⁸³Zr in the p1/2–g9/2 shell model with pairing and quadrupole forces

⁸³Zr is modelled as two protons and five neutrons outside an inert ⁷⁶Sr core, in the finite basis of the orbits 1p1/2 and 0g9/2 at ε = 0 and 0.9 MeV. They interact only through isovector pairing of time-reversed states, with G = 0.25 MeV (so that a J = 0 pair in one orbit gains (j + ½)G), and the force −0.025 MeV·(r₁r₂/b²)² P₂(cos θ₁₂) between distinct nucleons, for oscillator orbitals of length b. Bound the ground-state energy E, the lowest of 3,433 levels.

After allowing for any numerical error, bounds are rounded outwards (lower ones down, upper ones up). Gaps come from the printed numbers.

Diagonal elements of the interaction V, in MeV:
p1/2–p1/2, J = 0, 1: −0.25, 0
p1/2–g9/2, J = 4, 5: 0, 0 (T = 0) and 0, 0 (T = 1)
g9/2–g9/2, J = 0…9: −1.43, −0.16, −0.12, −0.06, −0.003, 0.05, 0.09, 0.09, 0.03, −0.10
Between J = 0 pairs in p1/2, g9/2, V ≈ [−0.25, −0.56; −0.56, −1.43].

Average over all determinants of protons (p1/2)², neutrons (p1/2)² (g9/2)³. Pair counts times means of the unrounded V, isospin 0 then 1, are 3·0 + 3·(−0.250) for p1/2–p1/2 and 3·(−0.007) for g9/2–g9/2, with a mean of 0 for the other 12 pairs. With Σε = 2.7, this centroid gives E ≤ 1.93.

H is the sum over 21 pairs of V + (ε₁ + ε₂)/6, whose lowest eigenvalues, with their (J, T), are at least −1.405 (0⁺, 1), −0.001 (1⁺, 0), 0.020 (0⁺, 1) and 0.138 (1⁺, 0). So E ≥ 21·(−1.405) ≥ −29.51. By Sasaki's bound one pair state holds at most (7 − 1)/2 = 3 pairs, so filling the multiplets gives E ≥ 9·(−1.405) + 9·(−0.001) + 3·0.020 ≥ −12.60.

Minimizing ⟨H⟩ over two-body density matrices that obey necessary conditions gives a lower bound. Coupled to good angular momentum, the matrix has 18 entries, with ⟨T²⟩ ≥ 15/4. D, Q and G require ⟨O†O⟩ ≥ 0 for O = aa, a†a† and a†a, and T1 and T2 require ⟨O†O + OO†⟩ ≥ 0 for a†a†a† and a†a†a, in blocks labelled by the rank, parity and isospin of O. Where a row's optimum clearly violates a block not yet imposed, one is named. The last row gives up isospin averaging, to fix exactly Z = 2 valence protons.
conditions | blocks, largest size | E ≥ | gap | violated eigenvalue | time
D | 14, 2 | −29.49 | 1793% | G(1⁺, 0): −1.7 | 9 ms
DQ | 28, 2 | −29.49 | 1793% | G(1⁺, 0): −1.7 | 20 ms
DG | 38, 2 | −0.91 | 71% | T2(1/2⁻, 1/2): −0.13 | 20 ms
DQG | 52, 2 | −0.91 | 71% | T2(1/2⁻, 1/2): −0.13 | 30 ms
+T1 | 93, 5 | −0.91 | 71% | T2(1/2⁻, 1/2): −0.13 | 60 ms
+T2 | 140, 16 | −0.70 | 58% | – | 0.1 s
+sharp Z | 156, 32 | −0.63 | 54% | – | 0.4 s
From above, Hartree–Fock (0.1 s) gives 1.60 and diagonalization in the better parity sector (1,680 states, 50 ms) gives 0.27. So −0.63 ≤ E ≤ 0.27 MeV, with the lower bound from the +sharp Z row, whose own certificate isn't printed. Gaps to that upper bound are shares of 1.66 MeV, the trial state's gain below the centroid.

In the trial state, the DQG certificate's squares make up its gap of 1.18 MeV (G 89%, D 11%). Of its 24 G blocks, these matter most. Listed, from unrounded values, are the lowest eigenvalue at the DQ optimum, the MeV lost if the block is dropped, its squares' value in the trial state, and the main transitions in its leading square.
block | eigenvalue | loss | value | transitions
(1⁺, 0) | −1.66 | 1.1 | 0.08 | 100% g9/2→g9/2
(5⁻, 0) | −1.53 | 0.87 | 0.06 | 87% g9/2→p1/2, 13% p1/2→g9/2
(4⁻, 0) | −1.53 | 0.72 | 0.05 | 87% g9/2→p1/2, 13% p1/2→g9/2
(7⁺, 0) | −1.42 | 0.30 | 0.17 | 100% g9/2→g9/2
(9⁺, 0) | −1.42 | 0.30 | 0.25 | 100% g9/2→g9/2
(3⁺, 0) | −1.42 | 0.25 | 0.12 | 100% g9/2→g9/2
(5⁺, 0) | −1.42 | 0.13 | 0.16 | 100% g9/2→g9/2
(0⁺, 1) | 0.85 | 0.0054 | 0.03 | 88% g9/2→g9/2, 12% p1/2→p1/2

The orbits' occupations (uncertified), and the number of pairs in the fullest J = 0 isotriplet, with I the total spin:
optimum | p1/2 | g9/2 | pairs | ⟨I²⟩
DQ | 1.33 | 5.67 | 21.00 | −706.6
DQG | 2.40 | 4.60 | 2.79 | 0.0
+T1 | 2.40 | 4.60 | 2.79 | 0.0
+T2 | 3.22 | 3.78 | 3.00 | 0.4
Hartree–Fock | 4.00 | 3.00 | 3.00 | 23.9
diagonalization | 3.28 | 3.72 | 2.75 | 24.8
The +T2 optimum is still no state, as an odd number of nucleons has ⟨I²⟩ ≥ 3/4.

The lowest level of each of these spins, with the same H, has these two lower bounds and upper bound:
I | DQG | +T2, proton number fixed exactly | E ≤
1/2 | −0.91 | −0.62 | 0.62
3/2 | −0.90 | −0.60 | 1.54
5/2 | −0.88 | −0.55 | 1.50
7/2 | −0.86 | −0.47 | 1.31
9/2 | −0.83 | −0.37 | 0.27
11/2 | −0.80 | −0.24 | 1.47
13/2 | −0.76 | −0.09 | 1.46
These figures can't order I = 1/2, 3/2, 5/2, 7/2, 11/2 or 13/2 against I = 9/2.